Density-matrix bounds for SiS₂ as S1–Si–S2 bends, (8e, 6o)

The model geometry is linear, with these bond lengths in Å: each Si–S 1.93. From there the angle S1–Si–S2 is set to θ = 90°, 105°, 120°, 135°, 150°, 165° and 180°. At each point H is the Coulomb Hamiltonian of 8 electrons in the 6 natural orbitals of a ¹A₁ CASSCF/cc-pVDZ solution, with 19 inner orbitals (9 a₁, 1 a₂, 2 b₁, 7 b₂) kept full. This finite model is defined by its integrals in double precision, and its lower bounds say nothing about the continuum.

Orbitals at 165° (C2v labels; main atomic weights):
1 (b₁): π(Si–S); S 3p 65%, Si 3p 34%
2 (a₁): mixed; S 3p 56%, Si 3s 22%
3 (a₂): nonbonding π; S 3p 98%
4 (b₂): σ(Si–S); S 3p 85%, Si 3p 11%
5 (a₁): mixed; S 3p 42%, Si 3p 34%
6 (b₁): π*(Si–S); Si 3p 64%, S 3p 34%

E(θ) is H's lowest singlet eigenvalue, in millihartree (mEh) from −1084.035 hartree. The correlation energy will mean its depth below the restricted Hartree–Fock solution of H that is reached from Φ, the closed-shell determinant of these orbitals with most weight in that state. How do the lower bounds hold up along this path, and do MP2 or coupled cluster fall below them?

Energy bounds are rounded outwards (lower ones down, upper ones up), and MP2, CCSD and CCSD(T) energies towards E. The bounds' gaps, and the percentages that follow, come from the printed numbers.

⟨H⟩ is linear in the one- and two-electron density matrices (the moments), so its minimum under conditions that every state obeys is a lower bound, here certified in interval arithmetic. The minimizing moments are called the optimum. With annihilators a, occupations n = a†a and their total N, ⟨B†B⟩ ≥ 0 for any linear combination B of monomials aa (D), a†a† (Q) or a†a (G). For aaa (T1) or a†aa (T2), the three-electron terms cancel in ⟨B†B + BB†⟩ ≥ 0. The moments are spin-invariant, and obey the sum rules ⟨X(N − 8)⟩ = ⟨XS_z⟩ = 0 for X = 1 or a†a.

Full CI gives the trial state Ψ (¹A₁), which is numerically exact, so the gaps below are the lower bounds' own slack.
θ | natural occupations | weight of Φ | correlation energy | E ≤
90° | 2.00 1.99 1.94 1.72 0.28 0.07 | 0.83 | 73.8 | 53.537
105° | 1.97 1.95 1.94 1.85 0.20 0.09 | 0.86 | 65.9 | 44.715
120° | 1.97 1.96 1.95 1.92 0.13 0.07 | 0.91 | 56.1 | 6.250
135° | 1.98 1.96 1.96 1.95 0.09 0.06 | 0.93 | 49.3 | −17.837
150° | 1.98 1.97 1.97 1.96 0.07 0.06 | 0.94 | 43.7 | −32.676
165° | 1.98 1.97 1.97 1.97 0.06 0.05 | 0.95 | 39.3 | −40.188
180° | 1.98 1.98 1.98 1.97 0.05 0.04 | 0.96 | 35.9 | −40.899

Lower bounds, with each gap as a share of the correlation energy:
θ | DQ | DQG | DQG+T1 | DQG+T1+T2
90° | 2.2 (70%) | 50.57 (4.0%) | 51.782 (2.4%) | 53.407 (0.18%)
105° | −39.8 (128%) | 39.15 (8.4%) | 40.34 (6.6%) | 44.415 (0.46%)
120° | −72.3 (140%) | 1.94 (7.7%) | 2.85 (6.1%) | 6.068 (0.32%)
135° | −89.0 (144%) | −21.37 (7.2%) | −20.59 (5.6%) | −17.964 (0.26%)
150° | −97.1 (147%) | −35.63 (6.8%) | −34.95 (5.2%) | −32.769 (0.21%)
165° | −99.0 (150%) | −42.72 (6.4%) | −42.131 (4.9%) | −40.261 (0.19%)
180° | −95.2 (151%) | −43.14 (6.2%) | −42.623 (4.8%) | −40.955 (0.16%)
mean seconds | 0.05 | 0.1 | 0.2 | 0.5

Next is the DQG optimum, uncertified. An eigenvalue is the least value of a condition's mean square over B with coefficients of norm 1 (– if above −10⁻⁵).
θ | DQG gap | largest difference from Ψ's occupations | T1 eigenvalue | T2 eigenvalue | gap closed by T1
90° | 2.967 | 0.037 | −0.0082 | −0.014 | 41%
105° | 5.565 | 0.026 | −0.011 | −0.025 | 21%
120° | 4.31 | 0.017 | −0.0082 | −0.019 | 21%
135° | 3.533 | 0.012 | −0.0066 | −0.014 | 22%
150° | 2.954 | 0.010 | −0.0059 | −0.011 | 23%
165° | 2.532 | 0.0090 | −0.0049 | −0.0089 | 23%
180° | 2.241 | 0.0079 | −0.0039 | −0.0070 | 23%

At 90°, Ψ has the leading weights |222200⟩ 0.831, |222020⟩ 0.128, |220202⟩ 0.023 (digits are occupations of that point's natural orbitals, in order). The DQG optimum violates T2, for example on orbitals 3 [on Si], 5 [nonbonding] and 6 [π*(Si–S)]. For B = a†₅↓a₆↑a₃↑ (braces are anticommutators), {B†, B} = n₃↑(1−n₅↓)n₆↑ + (1−n₃↑)n₅↓(1−n₆↑) = n₅↓ − n₃↑n₅↓ + n₃↑n₆↑ − n₅↓n₆↑ has the mean 0.004 in Ψ, but −0.009 in that optimum. Alone, this inequality, the better of two tried, gives E ≥ 51.08, closing 17% of the gap.

At 105°, where the DQG gap is largest in mEh, Ψ has the leading weights |222200⟩ 0.864, |222020⟩ 0.050, |212111⟩ 0.030. The DQG optimum violates T2, for example on orbitals 2 [nonbonding π], 3 [in-plane π(Si–S)] and 6 [π*(Si–S)]. Take B₁ = a†₃↓a₃↑a₂↑ and B₂ = a†₆↓a₆↑a₂↑.
rounded mean of | Ψ | DQG
{B₁†, B₁} = n₂↑n₃↑(1−n₃↓) + (1−n₂↑)(1−n₃↑)n₃↓ = n₃↓ + n₂↑n₃↑ − n₂↑n₃↓ − n₃↑n₃↓ | 0.0104 | 0.0051
{B₂†, B₂} = n₂↑n₆↑(1−n₆↓) + (1−n₂↑)(1−n₆↑)n₆↓ | 0.0088 | −0.0011
{B₁†, B₂} = [n₂↑ + (1−n₂↑)]a†₃↑a†₆↓a₆↑a₃↓ = a†₃↑a†₆↓a₆↑a₃↓ | 0.0029 | 0.0049
The last column's −0.0011 for B₂ is already impossible, and the cross term makes it worse. For B = B₁ − B₂, ⟨B†B + BB†⟩ = 0.0051 − 0.0011 − 2×0.0049 = −0.0058, against 0.0134 in Ψ. Alone, this 2×2 block gives E ≥ 39.26, closing 2.0% of the gap.

That optimum also violates T1, for example on orbitals 2 [nonbonding π], 3, 4 [in-plane π(Si–S)], 5 [in-plane π*(Si–S)] and 6 [π*(Si–S)]. Take B₁ = a₄↑a₃↑a₂↓, B₂ = a₆↑a₅↑a₃↓ and B₃ = a₆↓a₅↑a₃↑, with {B₁†, B₂} = 0.
rounded mean of | Ψ | DQG
{B₁†, B₁} = n₂↓n₃↑n₄↑ + (1−n₂↓)(1−n₃↑)(1−n₄↑) = 1 − n₂↓ − n₃↑ − n₄↑ + n₂↓n₃↑ + n₂↓n₄↑ + n₃↑n₄↑ | 0.8844 | 0.8763
{B₂†, B₂} = n₃↓n₅↑n₆↑ + (1−n₃↓)(1−n₅↑)(1−n₆↑) | 0.0152 | 0.0092
{B₃†, B₃} = n₃↑n₅↑n₆↓ + (1−n₃↑)(1−n₅↑)(1−n₆↓) | 0.0141 | 0.0083
{B₁†, B₃} = −[n₃↑ + (1−n₃↑)]a†₂↓a†₄↑a₆↓a₅↑ = −a†₂↓a†₄↑a₆↓a₅↑ | −0.0819 | −0.0835
{B₂†, B₃} = [n₅↑ + (1−n₅↑)]a†₃↓a†₆↑a₆↓a₃↑ = a†₃↓a†₆↑a₆↓a₃↑ | 0.0029 | 0.0049
For B = B₁ − 4B₂ + 8B₃, the last column gives ⟨B†B + BB†⟩ = 0.8763 + 16×0.0092 + 64×0.0083 − 16×0.0835 − 64×0.0049 = −0.0949, against 0.5340 in Ψ. Alone, this 3×3 block gains next to nothing.

At 165°, Ψ has the leading weights |222200⟩ 0.949, |221111⟩ 0.015, |112211⟩ 0.0080. The DQG optimum violates T2, for example on orbitals 1 [π(Si–S)], 2, 5 [mixed] and 6 [π*(Si–S)]. Take B₁ = a†₂↓a₅↑a₁↓ and B₂ = a†₂↓a₆↓a₂↑.
rounded mean of | Ψ | DQG
{B₁†, B₁} = n₁↓(1−n₂↓)n₅↑ + (1−n₁↓)n₂↓(1−n₅↑) = n₂↓ − n₁↓n₂↓ + n₁↓n₅↑ − n₂↓n₅↑ | 0.0147 | 0.0177
{B₂†, B₂} = n₂↑(1−n₂↓)n₆↓ + (1−n₂↑)n₂↓(1−n₆↓) | 0.0035 | −0.0004
{B₁†, B₂} = [(1−n₂↓) + n₂↓]a†₁↓a†₅↑a₆↓a₂↑ = a†₁↓a†₅↑a₆↓a₂↑ | 0.0050 | 0.0061
The last column's −0.0004 for B₂ is already impossible, and the cross term makes it worse. For B = B₁ − 2B₂, ⟨B†B + BB†⟩ = 0.0177 − 4×0.0004 − 4×0.0061 = −0.0083, against 0.0087 in Ψ. Alone, this 2×2 block gives E ≥ −42.56, closing 6.3% of the gap.

That optimum also violates T1, for example on orbitals 2 [mixed], 3 [nonbonding π], 4 [σ(Si–S)], 5 [mixed] and 6 [π*(Si–S)]. Take B₁ = a₄↑a₃↓a₂↑ and B₂ = a₆↓a₅↑a₂↑.
rounded mean of | Ψ | DQG
{B₁†, B₁} = n₂↑n₃↓n₄↑ + (1−n₂↑)(1−n₃↓)(1−n₄↑) = 1 − n₂↑ − n₃↓ − n₄↑ + n₂↑n₃↓ + n₂↑n₄↑ + n₃↓n₄↑ | 0.9620 | 0.9602
{B₂†, B₂} = n₂↑n₅↑n₆↓ + (1−n₂↑)(1−n₅↑)(1−n₆↓) | 0.0059 | 0.0029
{B₁†, B₂} = [n₂↑ + (1−n₂↑)]a†₃↓a†₄↑a₆↓a₅↑ = a†₃↓a†₄↑a₆↓a₅↑ | 0.0605 | 0.0595
In the last column the cross term's size exceeds the Cauchy–Schwarz limit √(0.9602×0.0029) = 0.0528. For B = B₁ − 13B₂, ⟨B†B + BB†⟩ = 0.9602 + 169×0.0029 − 26×0.0595 = −0.0967, against 0.3861 in Ψ. Alone, this 2×2 block gains next to nothing.

MP2, CCSD (iterated from the CISD amplitudes) and CCSD(T) are floating-point values for the same H, on the restricted Hartree–Fock solution that Φ relaxes to.
θ | HOMO–LUMO gap (hartree) | MP2 | CCSD | CCSD(T)
90° | 0.28 | 87.7 | 53.80 | 53.634
105° | 0.28 | 65.9 | 54.0 | 47.8
120° | 0.33 | 21.8 | 13.0 | 8.18
135° | 0.37 | −5.0 | −12.6 | −16.50
150° | 0.40 | −21.8 | −28.6 | −31.70
165° | 0.45 | −30.7 | −36.9 | −39.46
180° | 0.48 | −32.4 | −38.3 | −40.33
All the values shown lie above the upper bounds, and so above E.

One point's lower bound and another's upper bound enclose E(90°) − E(180°), which the trial energies put at 94.436.
conditions | at least | at most | width over that
DQG | 50.57 − (−40.899) = 91.469 | 53.537 − (−43.14) = 96.677 | 5.5%
DQG+T1 | 51.782 − (−40.899) = 92.681 | 53.537 − (−42.623) = 96.16 | 3.7%
DQG+T1+T2 | 53.407 − (−40.899) = 94.306 | 53.537 − (−40.955) = 94.492 | 0.20%
DQG+T1+T2 proves that 180° is the lowest of these points in this orbital space, whereas DQG+T1 cannot rule out 165°.